Cutting a C₁₄H₁₄ anion with one hexagon into fragments: lower bounds in the Hubbard model

The neutral parent is C₁₄H₁₄, with the SMILES [CH2]C(=C)C=C([CH2])C1=CC(=C)C(=C)C=C1. Its 14 carbons, numbered in that order, have one π orbital each, and the 14 bonds are 1–2–3, 4–5–6, 7–8–9–10, 11–12, 13–14, 2–4, 5–7, 7–14, 9–11 and 11–13. The Hamiltonian is H = −t Σ hᵢⱼ + U Σ nᵢ↑nᵢ↓, where hᵢⱼ = Σσ (c†ᵢσ cⱼσ + h.c.) hops along a bond. Here t = 1 and U = 3, so energies are in units of t.

We bound E₀, the lowest energy of this finite lattice model with 15 π electrons, using interacting pieces of at most six atoms.

Bounds are rounded outwards (lower ones down, upper ones up), unless marked “about”. Gaps and percentages come from the printed numbers.

From above, the best determinant found gives −5.802 and a matrix-product state of bond dimension 200 gives E₀ ≤ −7.066, with a hopping energy of −14.3. For a lower bound, put xᵢ = nᵢ − 1 and qᵢ = xᵢ²/2. Since Σxᵢ = 1, the on-site terms equal 3Σqᵢ + 1.5, and any multiple μ(Σxᵢ − 1) can be subtracted. If H is cut into pieces, E₀ is at least the sum of their lowest eigenvalues, each taken over all electron numbers N and spins S (Anderson's bound).

Start with the bonds. Each term is shared equally among those of the 14 pieces that contain it. Here μ = 1.8, which leaves a constant of 3.3. Like pieces share a row.

piece | how many | N, S | energy ≥
−h₁₂ + 3q₁ + q₂ − 1.8x₁ − 0.6x₂ | 5 | 2, 0 | −1.363
−h₂₄ + q₂ + 1.5q₄ − 0.6x₂ − 0.9x₄ | 6 | 2, 0 | −1.482
−h₅₇ + q₅ + q₇ − 0.6(x₅ + x₇) | 2 | 2, 0 | −1.562
−h₁₃,₁₄ + 1.5(q₁₃ + q₁₄) − 0.9(x₁₃ + x₁₄) | 1 | 2, 0 | −1.387

So E₀ ≥ 3.3 − 5×1.363 − 6×1.482 − 2×1.562 − 1.387 = −16.918. The pieces' ground states disagree: ⟨q₅⟩ is 0.172 in {5, 6} but 0.189 in {5, 7} (the symmetry-averaged trial state has 0.162). Moving a little of a term to the piece where it contributes the higher energy raises the sum.

The next table tunes the shares, then adds a free-electron piece that spans the whole graph (its minimum is −Σ|one-electron levels|), and then lets overlapping pieces trade terms Sᵢ·Sⱼ, xᵢxⱼ and longer hops that cancel in the sum. Each entry has its own tuned μ. A piece that lies inside a larger one is dropped. A linking piece is a bond that those rings miss, with its neighbours if that makes at most six.

pieces | how many | atoms in each | equal | tuned | free piece | trades | gap/hopping energy | seconds
bonds | 14 | 2 | −16.88 | −16.63 | −11.36 | −11.36 | 30% | 3.0
stars (an atom and its neighbours) | 9 | 3–4 | −9.36 | −8.30 | −8.30 | −8.22 | 8.1% | 4.2
connected triples | 19 | 3 | −11.02 | −10.42 | −9.78 | −9.63 | 18% | 6.7
hexagons with linking pieces | 6 | 4–6 | −9.14 | −7.92 | −7.92 | −7.80 | 5.1% | 19
connected sets of four | 26 | 4 | −10.87 | −8.22 | −8.22 | −8.02 | 6.7% | 29
bonds with all their neighbours | 9 | 4–6 | −9.17 | −7.89 | −7.89 | −7.68 | 4.3% | 27

For the bonds with all their neighbours, the three steps remove 61%, 0% and 10% of the equal shares' gap. Without the free piece, the tuned bonds do worse than simply dropping U, which gives about −16.49.

Here is a whole certificate on the bonds with all their neighbours, with the shares from the column “tuned” rounded. Here μ = 0.75, which leaves a constant of 2.25. Two pieces are left with no terms. A piece's slack is its mean in the trial state less its bound.

piece | copies | N, S | energy ≥ | slack
−(h₁₂ + h₂₃ + h₂₄) − 0.25h₄₅ + 3(q₁ + q₂ + q₃) + 2.1q₄ + 0.15q₅ − 0.75(x₁ + x₂ + x₃) − 0.45x₄ − 0.1x₅ | 1 | 5, 1/2 | −2.193 | 0.126
−0.75h₄₅ − h₅₆ − 0.8h₅₇ − 0.35h₇₈ − 0.3h₇,₁₄ + 0.9q₄ + 2.75q₅ + 3q₆ + 1.45q₇ + 0.45q₈ + 0.2q₁₄ − 0.3x₄ − 0.65x₅ − 0.75x₆ − 0.25x₇ − 0.15x₈ − 0.05x₁₄ | 1 | 7, 1/2 | −2.311 | 0.219
−0.2h₅₇ − 0.4h₇₈ − 0.55h₇,₁₄ − 0.35h₁₃,₁₄ + 0.1q₅ + 1.35q₇ + 0.5q₈ + 0.4q₁₃ + 1.6q₁₄ − 0.3(x₇ + x₁₄) − 0.15x₈ − 0.2x₁₃ | 1 | 5, 1/2 | −1.180 | 0.150
−0.25h₇₈ − 0.8h₈₉ − 0.7h₉,₁₀ − 0.35h₉,₁₁ + 0.15(q₇ + q₁₁) + 1.75q₈ + 2q₉ + 2.15q₁₀ − 0.15x₇ − 0.35x₈ − 0.45x₉ − 0.5x₁₀ − 0.05x₁₁ | 1 | 6, 0 | −1.547 | 0.147
−0.15h₇,₁₄ − 0.1h₁₁,₁₃ − 0.3h₁₃,₁₄ + 0.05(q₇ + q₁₁) + 0.7q₁₃ + 0.8q₁₄ − 0.05(x₇ + x₁₁) − 0.1x₁₃ − 0.15x₁₄ | 1 | 5, 1/2 | −0.475 | 0.069
−0.2h₈₉ − 0.3(h₉,₁₀ + h₉,₁₁) − 0.25h₁₁,₁₂ − 0.15h₁₁,₁₃ + 0.3q₈ + 0.8q₉ + 0.85q₁₀ + 0.7(q₁₁ + q₁₂) + 0.1q₁₃ − 0.1x₈ − 0.25(x₉ + x₁₀) − 0.2(x₁₁ + x₁₂) | 1 | 7, 1/2 | −0.886 | 0.058
−0.35(h₉,₁₁ + h₁₃,₁₄) − 0.75(h₁₁,₁₂ + h₁₁,₁₃) + 0.2q₉ + 2.1q₁₁ + 2.3q₁₂ + 1.8q₁₃ + 0.4q₁₄ − 0.05x₉ − 0.45(x₁₁ + x₁₃) − 0.55x₁₂ − 0.25x₁₄ | 1 | 6, 0 | −1.607 | 0.113

So E₀ ≥ 2.25 − 2.193 − 2.311 − 1.180 − 1.547 − 0.475 − 0.886 − 1.607 = −7.949. The slacks add up to 0.882, which is this certificate's gap up to rounding, and 25% of that lies in the piece on {4, 5, 6, 7, 8, 14}. The best entry in the table of all the cuts gives −7.68 ≤ E₀ ≤ −7.066.